He₂³⁺ along a magnetic field of 2.4e8 T

Nuclei of charges 2 and 2 are fixed on the z axis at −0.35 and 0.35, at distances r₁ and r₂ from the electron. In atomic units the nonrelativistic electron has H = ½(p + A)² − 500 − 2/r₁ − 2/r₂, with A = 500(−y, x, 0), so B = 1000, and the lowest Landau level is at 0. In the 3D continuum, enclose E, the lowest level with L_z = −1.

Bounds, including those on constants and percentages, are rounded outwards (lower ones down, upper ones up), as are the least and greatest depths. Gaps and percentages come from the printed numbers.

A share 0.062 of p²/2 holds the united charge's level n = 2 at −2/0.062, and lowers the Landau level by 1000(1 − √0.938) ≈ 31.5, so E ≥ −63.8.

The Landau level n costs 1000n. Let Vₙ(z) be the attraction's element between levels 0 and n. A unit charge at the origin has V₀ = √500·[(1 − 2ζ²)g + 2ζ]/2, with ζ = √500·|z| and g = √π exp(ζ²) erfc ζ. That peaks at ½√(500π) ≤ 19.9, where (Vₙ/V₀)² = 1/8, 3/64 and 25/1024 for n = 1, 2, 3, and falls as 1/|z| − 0.002/|z|³. On n ≥ 1, a computed matrix norm gives 1/r ≤ 0.73n√B, so the attraction uses at most 4·0.73/√1000 ≤ 0.093 of those levels' cost. Completing the square on them puts E between the lowest levels of the 1D wells V₀ (of all the nuclei) and
  W = V₀ + Y/0.907,  Y = Σ Vₙχₙ over all n ≥ 1.
Freezing z gives χₙ = Vₙ/(1000n), and Schur's test allows the smoothed χₙ = (1000n + ½p_z²)⁻¹Vₙ. The table's Y is summed from unrounded Vₙ.
z | axial attraction | V₀ | V₁ | V₂ | frozen Y | smoothed Y
0 | 11.4 | 11.2 | 0.123 | 0.0034 | 1.5e-5 | 1.6e-5
0.35 | ∞ | 42.5 | 14.0 | 8.6 | 0.26 | 0.19
0.365 | 136 | 39.6 | 11.5 | 6.3 | 0.16 | 0.14
0.38 | 69.4 | 34.9 | 8.03 | 3.7 | 0.073 | 0.073
0.41 | 36.0 | 26.6 | 3.74 | 1.2 | 0.015 | 0.018
0.47 | 19.1 | 17.3 | 1.02 | 0.16 | 0.0011 | 0.0014
0.65 | 8.67 | 8.52 | 0.0981 | 0.0035 | 9.6e-6 | 1.0e-5
1.55 | 2.72 | 2.72 | 0.00204 | 4.5e-6 | 4.2e-9 | 4.2e-9

The nodes of u″ = −q²u, q² = 2(depth + ε), count the levels below ε. Take ε = −21.8 with the frozen W's greatest depth in each step, and ε = −15.5 with V₀'s least. Start from u′(0) = 0, by symmetry, and carry q and u′/u unrounded.
z | greatest | q | final u′/u | least | q | final u′/u
0 to 0.17 | 14.4 | 3.85i | 2.21 | 11.2 | 2.93i | 1.35
0.17 to 0.23 | 18.4 | 2.61i | 2.31 | 14.2 | 1.61i | 1.39
0.23 to 0.28 | 25.1 | 2.57 | 1.77 | 18.2 | 2.32 | 1.05
0.28 to 0.31 | 32.2 | 4.56 | 1.09 | 25 | 4.36 | 0.462
0.31 to 0.33 | 38.4 | 5.76 | 0.411 | 32 | 5.74 | −0.199
0.33 to 0.36 | 42.8 | 6.48 | −0.855 | 38.2 | 6.74 | −1.59
0.36 to 0.39 | 41.3 | 6.24 | −2.09 | 31.7 | 5.69 | −2.70
0.39 to 0.42 | 31.9 | 4.49 | −2.88 | 24.4 | 4.22 | −3.53
0.42 to 0.47 | 24.6 | 2.37 | −3.70 | 17.2 | 1.84 | −4.49
0.47 to 0.55 | 17.4 | 2.97i | −4.25 | 11.7 | 2.76i | −6.02
Beyond 0.55 the depths 11.8 and 0 add a node if u′/u < −4.47 and −5.57. With 0 and 1 nodes in z > 0, −21.8 ≤ E ≤ −15.5.

With fine steps, and χ₁ to χ_N smoothed and used in the trial f(z)(|0⟩ + Σχₙ|n⟩):
N | lower | upper | gap/binding | seconds
0 | −18.714 | −18.676 | 0.20% | 0.6
1 | −18.710 | −18.699 | 0.059% | 0.5
3 | −18.7094 | −18.7037 | 0.030% | 0.6
10 | −18.7093 | −18.7045 | 0.026% | 0.6
40 | −18.7093 | −18.7045 | 0.026% | 0.5
Relative gaps use the electron's binding energy at the best upper bound, 18.7045, or about 509 eV. The adiabatic approximation, which keeps V₀ alone, has its level between −18.6779 and −18.6769. So the fine steps account for a gap of at most 0.0054%, and that approximation misses between 0.14% and 0.18% of the binding. The binding energy is overstated 3.4 times by the shared kinetic energy.

The adiabatic state has ⟨V₀⟩ ≈ 21.7 and √⟨z²⟩ ≈ 0.354 (uncertified), and rms distance from the axis √(4/1000) ≈ 0.0632.

At spacing R the nuclei repel with 4/R:
R | E from | to | total from | to
0.175 | −30.372 | −30.361 | −7.515 | −7.503
0.35 | −24.498 | −24.491 | −13.070 | −13.062
0.525 | −20.863 | −20.857 | −13.244 | −13.237
0.7 | −18.710 | −18.704 | −12.996 | −12.989
1.05 | −16.694 | −16.688 | −12.885 | −12.878
1.4 | −15.949 | −15.943 | −13.092 | −13.085
2.8 | −15.155 | −15.149 | −13.727 | −13.720
So the total has a local minimum between R = 0.35 and 0.7. A lone He⁺ with L_z = −1 has its lowest level between −14.436 and −14.432, below every total here.